Anticommutation bounds for Ising bonds with mixed axes on an 11-site fragment of the kagome lattice

With Pauli matrices X, Y, Z on 11 sites, H is the sum of
−XᵢXⱼ on i–j = 1–7, 6–9
−ZᵢZⱼ on i–j = 1–2, 2–3, 2–7, 3–4, 3–8, 4–5, 4–8, 5–6, 5–9, 8–10, 8–11, 10–11
Bound its lowest eigenvalue E₀.

Bounds, including those on the stars' eigenvalues, are rounded outwards (lower ones down, upper ones up). Percentages come from the printed bounds.

The 14 terms alone give E₀ ≥ −14×1 = −14. If strings P anticommute in pairs, (Σ cP)² = Σ c². Split H into such groups, and add up their minima:
  −X₁X₇ − Z₂Z₇ ≥ −√2
  −X₆X₉ − Z₅Z₉ ≥ −√2
  the 10 terms left, one by one, ≥ −10
So E₀ ≥ −2×√2 − 10×1 ≥ −12.829.

Halving some terms between two groups does better:
  −0.5X₁X₇ − Z₁Z₂ ≥ −√1.25
  −0.5X₁X₇ − Z₂Z₇ ≥ −√1.25
  −0.5X₆X₉ − Z₅Z₆ ≥ −√1.25
  −0.5X₆X₉ − Z₅Z₉ ≥ −√1.25
  the 8 terms left, one by one, ≥ −8
So E₀ ≥ −4×√1.25 − 8×1 ≥ −12.47214.

Or split H into stars, each with half of each of one site's bonds. Their lowest eigenvalues are at least −0.708 for {1,6,7,9}, −1.5 for {2,3,4,5}, −2 for {8} and −1 for {10,11}, so E₀ ≥ −12.832.

From above, take a stabilizer state with Z₁Z₂ = Z₂Z₃ = Z₂Z₇ = Z₃Z₄ = Z₃Z₈ = Z₄Z₅ = Z₅Z₆ = Z₅Z₉ = Z₈Z₁₀ = Z₈Z₁₁ = +1. Then Z₄Z₈ = Z₃Z₄·Z₃Z₈ = +1 and Z₁₀Z₁₁ = Z₈Z₁₀·Z₈Z₁₁ = +1. The other 2 terms average 0, as each anticommutes with one of these (X₁X₇ with Z₁Z₂, X₆X₉ with Z₅Z₆). So E₀ ≤ −12×1 = −12.

A Lanczos vector on 2048 states certifies E₀ ≤ −12.47213. Relative to that upper bound, the groups are <0.001% off, the stars 2.9% and the stabilizer state 3.8%. A moment bound minimizes ⟨H⟩ requiring only ⟨O†O⟩ ≥ 0, for O in the span of 1 and:
  the 33 single Paulis (20 moments after symmetry): no gain over −14
  the 14 terms, knowing only which anticommute (Lovász): E₀ ≥ −12.47214, <0.001% off
  the terms, with their true products (35 moments): E₀ ≥ −12.47214, <0.001% off
  + all strings on a site or bond (65 moments): E₀ ≥ −12.47214, <0.001% off
  + products of touching terms (104 moments, 0.1 s): E₀ ≥ −12.47214, <0.001% off
  + products of any two terms (258 moments, 0.3 s): E₀ ≥ −12.47214, <0.001% off

Uncertified means of each type of term:
term | Lovász | last relaxation | a ground state
XX | 0.447 | 0.447 | 0.447
ZZ | 0.965 | 0.965 | 0.965